NH₂⁸⁺ as an isosceles triangle with an apex of 150°: a lower bound from the local energy of a combination of Slater functions

An electron moves around these fixed nuclei, with positions (x, y, z) in bohr:
  1: charge 7 at (−0.001, 0, 0)
  2: charge 1 at (0.154, 0.58, 0)
  3: charge 1 at (0.154, −0.58, 0)
E is the ground-state energy. In atomic units, without the constant repulsion between the nuclei, H = −∇²/2 + V, where V is the sum over the nuclei of −(charge)/(distance from the nucleus). Write Δ for ∇².
A variational calculation with many Gaussians gives E ≈ −27.834 (computed). The task is to prove a lower bound without a basis set.

Terms that are alike share a coefficient, and are written as sums:
  Σ is over all the nuclei
  Σ_A is over nucleus 1
  Σ_B is over nuclei 2 and 3
  Σ_K is over the pairs (1, 2) and (1, 3), 0.60 apart
  Σ_L is over the pair (2, 3), 1.2 apart
  Σ_T is over the triple (1, 2, 3)
Inside a sum, a, b and d are the electron's distances from the first, second and third nucleus. So |∇a| = 1 and Δa = 2/a, and c = ∇a·∇b is the cosine of the angle between the directions to the two nuclei. Also r² = x² + y² + z².

For a positive function P, which may have cusps but no kink across a surface, the local energy of φ = P is
  W = Hφ/φ = V − ΔP/(2P).
For any state ψ, integration by parts gives ⟨ψ|H − W|ψ⟩ = ∫|∇ψ − ψ∇φ/φ|²/2 ≥ 0, so E ≥ inf W (Barta's inequality). If P is a linear combination of fixed functions, W ≥ a given bound is one linear constraint on the coefficients for each point, so the best bound comes from linear programs, and needs no integrals. Only a few constraints are active. Adding a multiple of f to P changes W at the rate ((V − W)f − Δf/2)/P. The sum of these rates, weighted by the active constraints' Lagrange multipliers, is the rate at which the best bound starts to change, so it gives the coefficient's sign. The exception is an f that outgrows P far away, as a negative coefficient would then make P negative. Limits are for ε → 0⁺. Where W diverges, the constraint is that its leading coefficient is not negative, and the rates are those of that coefficient. The rates use the printed coefficients. Multipliers and optimized values are only computed. The multipliers add up to 1, apart from those where W diverges, and negligible ones are left out. “Proved” means that P > 0 and W ≥ the bound were verified for all configurations by interval arithmetic on boxes, with 1/r as a coordinate far away, and with each pole bounded through its coefficient. Proved bounds are rounded down, and the gaps and their percentages come from the bounds and E as printed.

Far away, W tends to −k²/2 if P falls off as exp(−kr), so the bound can only approach E if k ≤ √(−2E) ≈ 7.46. Start with equal orbitals on all the nuclei, P = Σ(exp(−6.9a)). At a nucleus, W has a pole with coefficient 6.9/P minus the charge. For one nucleus of each kind:
  nucleus 1: P ≈ 1.032, coefficient −0.314
  nucleus 2: P ≈ 1.016, coefficient 5.791
A negative pole leaves W unbounded below, so this gives no bound.

Each new term comes from a scan of simple ones, with exponents and constants sized from the variational calculation. Every candidate in turn is added, with all the coefficients roughly optimized, and is set aside if that fails or makes them very large. One of the rest is picked by how close its bound comes to the computed E, with a penalty for a long formula. The other candidates shown are sampled afterwards, favouring those that gain, but leaving out any that beat it or nearly tie. Pairs of the candidates shown are tried too, though some may be skipped. A pair is kept only if it looks clearly better than those tried that include the term picked and have no tiny coefficient. The search also tries dropping a term that it added earlier. These tries are reported only when they are adopted.

Round 1. About 80 candidates are tried for a term βf, including these:
  f = Σ_L(ab exp(−3.45a − 3.45b)), Δf = Σ_L((2a/b + 2b/a − 6.9a(2 + c) − 6.9b(2 + c) + 2c + 23.805ab(1 + c)) exp(−3.45a − 3.45b)). It outgrows P far away, so β ≥ 0.
  f = Σ_A(a² exp(−6.9a)), Δf = Σ_A((6 − 41.4a + 47.61a²) exp(−6.9a)). It outgrows P far away, so β ≥ 0.
  f = Σ_K(ab exp(−5a − 5b)), Δf = Σ_K((2a/b + 2b/a − 10a(2 + c) − 10b(2 + c) + 2c + 50ab(1 + c)) exp(−5a − 5b)).
  f = Σ_K(b² exp(−6.9a)), Δf = Σ_K((6 − 13.8b²/a + 47.61b² − 27.6bc) exp(−6.9a)). It outgrows P far away, so β ≥ 0.
  f = Σ_A(exp(−6.9a)/(0.5 + a)), Δf = Σ_A((−13.8/(a(0.5 + a)) + 47.61/(0.5 + a) − 2/(a(0.5 + a)²) + 13.8/(0.5 + a)² + 2/(0.5 + a)³) exp(−6.9a)).
  f = Σ_K((b − a) exp(−6.9b)), Δf = Σ_K((−2/a + 2/b − 13.8(b − a)/b + 13.8(c − 1) + 47.61(b − a)) exp(−6.9b)).
  f = Σ_K(exp(−1.38a − 5.52b)), Δf = Σ_K((−2.76/a − 11.04/b + 1.9044(17 + 8c)) exp(−1.38a − 5.52b)).
With all the coefficients optimized again:
  f | best β | bound
  Σ_L(ab exp(−3.45a − 3.45b)) | no bound
  Σ_A(a² exp(−6.9a)) | no bound
  Σ_K(ab exp(−5a − 5b)) | −5.4 | −33
  Σ_K(b² exp(−6.9a)) | no bound
  Σ_A(exp(−6.9a)/(0.5 + a)) | 0.086 | −32
  Σ_K((b − a) exp(−6.9b)) | −3.2 | −51
  Σ_K(exp(−1.38a − 5.52b)) | −0.79 | −39
Keep Σ_A(exp(−6.9a)/(0.5 + a)), so that P = Σ(exp(−6.9a)) + β Σ_A(exp(−6.9a)/(0.5 + a)).
With β = 0.09, E ≥ −32 is proved, which leaves a gap of 4.2 to the computed E.
At the optimum, the active constraints are:
  (1) (0.06, 0.18, 0), 0.19 from nucleus 1: multiplier 1
  (2) (ε − 0.001, 0, 0), on nucleus 1: the coefficient of 1/ε in W, multiplier 0.16

Round 2. About 80 candidates are tried for a term γf, including these:
  f = Σ_T(exp(−2.3a − 2.3b − 2.3d)).
  f = Σ_B(exp(−6.9a)), Δf = Σ_B((47.61 − 13.8/a) exp(−6.9a)).
  f = Σ_B(a³ exp(−6.9a)), Δf = Σ_B((12a − 55.2a² + 47.61a³) exp(−6.9a)). It outgrows P far away, so γ ≥ 0.
  f = Σ_K((a − b)² exp(−3.45a − 3.45b)), Δf = Σ_K((4(a − b)/a − 6.9(a − b)²/a − 4(a − b)/b − 6.9(a − b)²/b + 4(1 − c) + 23.805(1 + c)(a − b)²) exp(−3.45a − 3.45b)).
  f = Σ_L(b exp(−6.9a) + a exp(−6.9b)), Δf = Σ_L((2/b − 13.8b/a + 47.61b − 13.8c) exp(−6.9a) + (2/a − 13.8a/b + 47.61a − 13.8c) exp(−6.9b)). It outgrows P far away, so γ ≥ 0.
  f = Σ_K(exp(−6.9a)/(0.2 + b)), Δf = Σ_K((−13.8/(a(0.2 + b)) + 47.61/(0.2 + b) − 2/(b(0.2 + b)²) + 13.8c/(0.2 + b)² + 2/(0.2 + b)³) exp(−6.9a)).
With all the coefficients optimized again:
  f | rates at (1), (2) | weighted sum | best γ | bound
  Σ_T(exp(−2.3a − 2.3b − 2.3d)) | 1.1, −0.25 | 1.1 | 4.4 | −31.0
  Σ_B(exp(−6.9a)) | −2.8, −0.18 | −2.8 | −0.94 | −28.8
  Σ_B(a³ exp(−6.9a)) | −0.049, −0.040 | −0.055 | no gain (meaning under about 1% of what is left to gain)
  Σ_K((a − b)² exp(−3.45a − 3.45b)) | −0.49, −0.018 | −0.49 | −1.2 | −31.8
  Σ_L(b exp(−6.9a) + a exp(−6.9b)) | −3.4, −0.11 | −3.4 | no gain
  Σ_K(exp(−6.9a)/(0.2 + b)) | 18, −0.24 | 18 | 0.22 | −30.1
Keep Σ_B(exp(−6.9a)), so that P = Σ(exp(−6.9a)) + β Σ_A(exp(−6.9a)/(0.5 + a)) + γ Σ_B(exp(−6.9a)).
With γ = −0.94 and β = 0.031, E ≥ −28.85 is proved, which leaves a gap of 1.0.
At the optimum, the active constraints are:
  (1) (0.09, 0.29, 0), 0.30 from nuclei 1 and 2: multiplier 1
  (2) (ε − 0.001, 0, 0), on nucleus 1: the coefficient of 1/ε in W, multiplier 1.8

Round 3. About 80 candidates are tried for a term δf, including these:
  f = Σ_L(ab exp(−5a − 5b)), Δf = Σ_L((2a/b + 2b/a − 10a(2 + c) − 10b(2 + c) + 2c + 50ab(1 + c)) exp(−5a − 5b)).
  f = y² exp(−10√(0.1 + r²)), Δf = (2 + 100r²y²/(0.1 + r²) + 10r²y²/((0.1 + r²)√(0.1 + r²)) − 70y²/√(0.1 + r²)) exp(−10√(0.1 + r²)).
  f = Σ_A(a exp(−10a)), Δf = Σ_A((2/a − 40 + 100a) exp(−10a)).
  f = Σ_K(a exp(−6.9b)), Δf = Σ_K((2/a − 13.8a/b + 47.61a − 13.8c) exp(−6.9b)). It outgrows P far away, so δ ≥ 0.
  f = Σ_L(exp(−5a − 5b)), Δf = Σ_L((−10/a − 10/b + 50 + 50c) exp(−5a − 5b)).
  f = Σ_K((a + b)² exp(−3.45a − 3.45b)), Δf = Σ_K((4(a + b)/a − 6.9(a + b)²/a + 4(a + b)/b − 6.9(a + b)²/b + 4(1 + c) − 27.6(1 + c)(a + b) + 23.805(1 + c)(a + b)²) exp(−3.45a − 3.45b)). It outgrows P far away, so δ ≥ 0.
  f = Σ_K(exp(−6.9a − 3.45b)), Δf = Σ_K((−13.8/a − 6.9/b + 11.9025(5 + 4c)) exp(−6.9a − 3.45b)).
With all the coefficients optimized again:
  f | rates at (1), (2) | weighted sum | best δ | bound
  Σ_L(ab exp(−5a − 5b)) | 0.082, −0.0059 | 0.071 | 6.3 | −28.52
  y² exp(−10√(0.1 + r²)) | 0.31, 0 | 0.31 | 2.2 | −28.34
  Σ_A(a exp(−10a)) | 0.67, −0.94 | −1.0 | −0.27 | −28.64
  Σ_K(a exp(−6.9b)) | −9.5, −0.030 | −9.6 | no gain
  Σ_L(exp(−5a − 5b)) | 0.49, −0.016 | 0.46 | 1.5 | −28.34
  Σ_K((a + b)² exp(−3.45a − 3.45b)) | 1.8, −0.59 | 0.74 | 0.060 | −28.81
  Σ_K(exp(−6.9a − 3.45b)) | 8.6, −0.025 | 8.6 | 0.12 | −28.11
Keep Σ_K(exp(−6.9a − 3.45b)), so that P = Σ(exp(−6.9a)) + β Σ_A(exp(−6.9a)/(0.5 + a)) + γ Σ_B(exp(−6.9a)) + δ Σ_K(exp(−6.9a − 3.45b)).
With δ = 0.12, γ = −0.987 and β = 0.04, E ≥ −28.12 is proved, which leaves a gap of 0.29.
At the optimum, the active constraints are:
  (1) (0.15, 0, 0), 0.15 from nucleus 1: multiplier 0.45
  (2) (−0.09, 0, 0), 0.089 from nucleus 1: multiplier 0.38
  (3) (0.27, 0.32, 0), 0.28 from nucleus 2: multiplier 0.17

Round 4. So far k = 6.9. Try other values in P = Σ(exp(−ka)) + β Σ_A(exp(−ka)/(0.5 + a)) + γ Σ_B(exp(−ka)) + δ Σ_K(exp(−ka − 0.5kb)), optimizing the coefficients for each:
  k = 5.3: set aside (meaning that the optimization failed, or made a coefficient far larger)
  k = 5.9: set aside
  k = 6.4: −28.685
  k = 6.9: −28.110
  k = 7: −28.197
  k = 7.4: −29.499
So k stays at 6.9.

Round 5. About 80 candidates are tried for a term ηf, including these:
  f = exp(−6.9√(0.1 + r²)), Δf = (47.61r²/(0.1 + r²) + 6.9r²/((0.1 + r²)√(0.1 + r²)) − 20.7/√(0.1 + r²)) exp(−6.9√(0.1 + r²)).
  f = y² exp(−6.9√(0.03 + r²))/(0.03 + r²), Δf = (2/(0.03 + r²) − 48.3y²/((0.03 + r²)√(0.03 + r²)) − 14y²/(0.03 + r²)² + 47.61r²y²/(0.03 + r²)² + 34.5r²y²/((0.03 + r²)²√(0.03 + r²)) + 8r²y²/(0.03 + r²)³) exp(−6.9√(0.03 + r²)).
  f = Σ_B(exp(−10a)), Δf = Σ_B((100 − 20/a) exp(−10a)).
  f = Σ_K(exp(−3.45a − 3.45b)), Δf = Σ_K((−6.9/a − 6.9/b + 23.805(1 + c)) exp(−3.45a − 3.45b)).
  f = x exp(−6.9√(0.1 + r²))/(0.1 + r²), Δf = (−34.5x/((0.1 + r²)√(0.1 + r²)) − 10x/(0.1 + r²)² + 47.61r²x/(0.1 + r²)² + 34.5r²x/((0.1 + r²)²√(0.1 + r²)) + 8r²x/(0.1 + r²)³) exp(−6.9√(0.1 + r²)).
  f = Σ_A(a exp(−6.9a)), Δf = Σ_A((2/a − 27.6 + 47.61a) exp(−6.9a)). It outgrows P far away, so η ≥ 0.
With all the coefficients optimized again:
  f | rates at (1), (2), (3) | weighted sum | best η | bound
  exp(−6.9√(0.1 + r²)) | 0.39, −4.3, 3.1 | −0.93 | −0.042 | −28.087
  y² exp(−6.9√(0.03 + r²))/(0.03 + r²) | −10, −12, 5.2 | −8.2 | −0.0091 | −28.057
  Σ_B(exp(−10a)) | −0.85, −0.55, −7.6 | −1.9 | −0.0065 | −28.100
  Σ_K(exp(−3.45a − 3.45b)) | −2.0, −7.4, 28 | 1.0 | no gain
  x exp(−6.9√(0.1 + r²))/(0.1 + r²) | 14, −5.3, 5.3 | 5.2 | 0.0024 | −28.103
  Σ_A(a exp(−6.9a)) | 0.28, −4.0, 3.8 | −0.75 | no gain
Keep y² exp(−6.9√(0.03 + r²))/(0.03 + r²), so that P = Σ(exp(−6.9a)) + β Σ_A(exp(−6.9a)/(0.5 + a)) + γ Σ_B(exp(−6.9a)) + δ Σ_K(exp(−6.9a − 3.45b)) + ηy² exp(−6.9√(0.03 + r²))/(0.03 + r²).
With η = −0.009, δ = 0.15, γ = −0.986 and β = 0.042, E ≥ −28.06 is proved, which leaves a gap of 0.23.

In all, P = Σ(exp(−6.9a)) + 0.042 Σ_A(exp(−6.9a)/(0.5 + a)) − 0.986 Σ_B(exp(−6.9a)) + 0.15 Σ_K(exp(−6.9a − 3.45b)) − 0.009y² exp(−6.9√(0.03 + r²))/(0.03 + r²)
gives E ≥ −28.06. The gap is 0.81% of the binding energy, −E.